The low levels of He₂H₆⁹⁺ as a piece of the diamond lattice

Nuclei 1–8, of charges 2, 1, 1, 1, 1, 1, 1, 2, are fixed at (0,0,2), (1,1,1), (1,3,3), (2,2,2), (2,4,0), (3,3,1), (4,4,2) and (5,5,1), in units of 0.8/√3. An electron in ℝ³, at distances r₁, …, r₈ from them, has H = −½Δ − 2/r₁ − 1/r₂ − … − 1/r₇ − 2/r₈ in atomic units. Which levels lie below −3.92, and in what order?

Bounds are rounded outwards (lower ones down, upper ones up). Gaps come from the printed bounds.

The point group C₂ makes the sites within {1,8}, {2,7}, {3,5} and {4,6} equivalent. Its 2 symmetry sectors are named here by a function that belongs to each, about the centroid, (s) being the invariant one. The second level of (s) is called 2(s). One s orbital on each of the 8 sites spans 4×(s) and 4×(z), and the 24 p orbitals span 12×(s) and 12×(z).

The table gives the distances Rᵢⱼ and, from their unrounded values, the potential of the other charges Zⱼ and ⟨H⟩ (rounded up) in each nucleus's own 1s orbital.
site | to 1 | to 2 | to 3 | to 4 | to 5 | to 6 | to 7 | to 8 | Σ Zⱼ/Rᵢⱼ | 1s energy
1 | 0 | 0.8 | 1.53 | 1.31 | 2.26 | 2.01 | 2.61 | 3.30 | 4.60 | −6.44
2 | 0.8 | 0 | 1.31 | 0.8 | 1.53 | 1.31 | 2.01 | 2.61 | 7.20 | −5.95
3 | 1.53 | 1.31 | 0 | 0.8 | 1.53 | 1.31 | 1.53 | 2.26 | 6.28 | −5.72
4 | 1.31 | 0.8 | 0.8 | 0 | 1.31 | 0.8 | 1.31 | 2.01 | 7.81 | −6.37

By Birman–Schwinger, the levels below −(2.8)²/2 are as many as the eigenvalues above 2.8 of Σ ZᵢPᵢₙ/n, where Zᵢ is site i's charge and Pᵢₙ projects on its shell n of Sturmians (hydrogen orbitals with exponent 2.8) in the inner product of −½Δ + 3.92. Past shell N, replacing 1/n by 0 can only lower that count, and by 1/(N+1) only raise it. The larger count is finite once 10/(N+1) < 2.8, from N = 3 on. Interval arithmetic gives these numbers of levels in each sector, and of states in all:
N | (s) | (z) | states | time
2 | ≥1 | ≥1 | ≥2 | 6 ms
3 | 1–12 | 1–12 | 2–24 | 10 ms
4 | 3–7 | 2–6 | 5–13 | 20 ms
6 | 5 | 3–4 | 8–9 | 0.1 s
8 | 5 | 4 | 9 | 0.7 s
So exactly 9 states, not counting spin, lie below −3.92.

Moving the exponent from 2.8 until a count changes encloses each level E.
level | N=4 (0.3 s) | N=6 (0.6 s) | N=8 (2.8 s) | functions | last gap/(−E)
1(s) | [−8.26, −7.23] | [−8.05, −7.87] | [−8.014, −7.965] | 816 | 0.6%
2(s) | [−7.15, −4.67] | [−6.48, −5.56] | [−6.31, −6.00] | 816 | 5%
3(s) | [−5.52, −4.46] | [−5.34, −5.16] | [−5.315, −5.275] | 816 | 0.8%
4(s) | [−4.91, −3.29] | [−4.50, −4.12] | [−4.432, −4.338] | 816 | 2%
5(s) | [−4.42, −3.10] | [−4.16, −3.93] | [−4.117, −4.056] | 816 | 2%
1(z) | [−7.81, −5.79] | [−7.27, −6.72] | [−7.17, −7.00] | 816 | 2%
2(z) | [−5.98, −4.72] | [−5.63, −5.42] | [−5.593, −5.540] | 816 | 1%
3(z) | [−5.71, −3.09] | [−5.16, −4.10] | [−4.96, −4.58] | 816 | 8%
4(z) | [−4.59, −2.88] | [−4.28, −3.89] | [−4.231, −4.154] | 816 | 2%
Of 20 pairs of levels in different sectors, these columns order 8, 14 and 20. N = 8 proves 1(s) < 1(z) < 2(s) < 2(z) < 3(s) < 3(z) < 4(s) < 4(z) < 5(s).

The first excitation, to 1(z), costs between 0.795 and 1.02.

With all lengths times 0.5, N = 8 gives 1(s) in [−13.461, −13.434], 1(z) in [−10.621, −10.537], 2(s) in [−7.846, −7.772], 2(z) in [−7.892, −7.872], 3(s) in [−7.385, −7.297], 3(z) in [−5.290, −5.253], 4(s) in [−5.671, −5.617], 4(z) in [−4.913, −4.846] and 5(s) in [−5.368, −5.330]. So on the way 2(s) crosses 2(z), 3(z) crosses 4(s), 3(z) crosses 5(s) and 4(z) crosses 5(s).